Temple and Lehmann bounds for a sum of two powers in the g wave

In the continuum in three dimensions, H = −∇² + V(r) (ħ = 1, mass ½), with V(r) = r^(3/2) − 1/r. Bound the lowest level E with ℓ = 4, using N-term polynomials in r times r⁵ e^(−2r) or in r² times r⁵ e^(−0.35r²) as reduced radial functions. Errors are relative to the kinetic energy.

Bounds are rounded outwards (lower ones down, upper ones up), and Temple's parameter ρ is rounded down. Errors and the gap come from the printed numbers.

Temple's bound, E ≥ ⟨H⟩ − σ²/(ρ − ⟨H⟩) with σ² = ⟨H²⟩ − ⟨H⟩², follows from (H − E)(H − ρ) ≥ 0. It needs a ρ above ⟨H⟩ and no higher than the rest of this sector's spectrum. Interval arithmetic shows V + 20/r² ≥ 36.1979 + 0.26141904/sinh²(0.12r) − 35.28 sech²(0.12r). That Pöschl–Teller potential, a constant plus α²s(s − 1)/sinh²(αr) − α²b(b + 1) sech²(αr) with α = 0.12, s = 4.79 and b = 49, adds −α²(b − s − 2n)² to that constant for n nodes. It therefore has its second level at 36.1979 − (0.12·42.21)² ≈ 10.542, so take ρ = 10.5. For reference, node counting gives 8.07409813 < E < 8.07409814, with a kinetic energy near 3.73. The tables give the N-term Ritz upper bound, that state's variance and Temple bound, and Lehmann's lower bound. Brackets give errors from the middle of the node count's interval.

For u = r⁵ e^(−2r), Hu/u = 19/r − 4 + r^(3/2). ⟨1/r⟩ = 2/5 = 0.4 and ⟨r^(3/2)⟩ = 22309287√π/8388608 ≈ 4.713795, so ⟨H⟩ ≈ 8.313795. The square is 361/r² − 152/r + 16 + 38√r − 8r^(3/2) + r³, so ⟨H²⟩ ≈ 64.1778 − 60.8000 + 16.0000 + 62.3041 − 37.7104 + 26.8125 ≈ 70.7840 and σ² ≈ 1.6648. Temple subtracts 1.6648/2.1862 ≈ 0.7615.
With u normalized and ru added, the matrices of 1, H and H² are S ≈ [[1, 2.75], [2.75, 8.25]], H ≈ [[8.3138, 22.7306], [22.7306, 69.9658]] and G ≈ [[70.784, 190.605], [190.605, 606.298]]. From the unrounded entries, Ritz's equation is λ² − 19.6891λ + 94.5466 ≈ 0. Lehmann's bound, the best Temple bound in the span, is the root below ρ of det(G − ρH − λ(H − ρS)), here λ² − 26.2832λ + 143.534 ≈ 0.
N | Ritz | its σ² | its Temple bound | Lehmann
1 | 8.32 (6.6%) | 1.66 | 7.55 (14%) | 7.55 (14%)
2 | 8.31 (6.3%) | 1.47 | 7.63 (12%) | 7.74 (9.0%)
3 | 8.1045 (0.82%) | 0.2671 | 7.992 (2.2%) | 8.023 (1.4%)
4 | 8.093 (0.51%) | 0.271 | 7.980 (2.5%) | 8.024 (1.3%)
6 | 8.075051 (0.026%) | 0.02075 | 8.0664 (0.21%) | 8.0695 (0.12%)
8 | 8.07440 (0.0081%) | 0.00597 | 8.0719 (0.059%) | 8.0729 (0.032%)
At N = 8 (60 ms), the Ritz state's innermost 1% of probability carries 22% of σ², and its outermost 1% carries 61%.

For u = r⁵ e^(−0.35r²), Hu/u = −1/r + 7.7 + r^(3/2) − 0.49r². ⟨1/r⟩ = 128√70/(1575√π) ≈ 0.38362199, ⟨r^(3/2)⟩ ≈ 4.6149278 and ⟨r²⟩ = 55/7 ≈ 7.8571429, so ⟨H⟩ ≈ 8.0813058. The square is 1/r² − 15.4/r + 59.29 − 2√r + 0.98r + 15.4r^(3/2) − 7.546r² + r³ − 0.98r^(7/2) + 0.2401r⁴, so ⟨H²⟩ ≈ 0.15556 − 5.90778 + 59.29000 − 3.29109 + 2.68535 + 71.06989 − 59.29000 + 23.48706 − 40.38062 + 17.51750 ≈ 65.33587 and σ² ≈ 0.02837. Temple subtracts 0.02837/2.419 ≈ 0.01173.
Adding r²u gives S ≈ [[1, 7.85714], [7.85714, 72.9592]], H ≈ [[8.08131, 63.2146], [63.2146, 613.455]] and G ≈ [[65.3359, 508.18], [508.18, 5214.89]]. From the unrounded entries, Ritz's equation is λ² − 18.68134λ + 85.65505 ≈ 0. Lehmann's is λ² − 19.88715λ + 95.36376 ≈ 0.
N | Ritz | its σ² | its Temple bound | Lehmann
1 | 8.08131 (0.19%) | 0.0284 | 8.0695 (0.12%) | 8.0695 (0.12%)
2 | 8.07851 (0.12%) | 0.0231 | 8.0689 (0.14%) | 8.0698 (0.12%)
3 | 8.074247 (0.0040%) | 0.001523 | 8.07361 (0.013%) | 8.07371 (0.010%)
4 | 8.074179 (0.0022%) | 0.000940 | 8.07379 (0.0083%) | 8.07379 (0.0083%)
6 | 8.07410632 (0.00022%) | 0.0001513 | 8.074043 (0.0015%) | 8.074044 (0.0015%)
8 | 8.0740999 (0.000047%) | 0.0000435 | 8.074081 (0.00046%) | 8.074082 (0.00043%)
At N = 8 (70 ms), the Ritz state's innermost 1% of probability carries 58% of σ², and its outermost 1% carries 10%.

With ρ = 10.5, the tables give at best 8.074082 ≤ E ≤ 8.0740999, a gap of 0.00048%.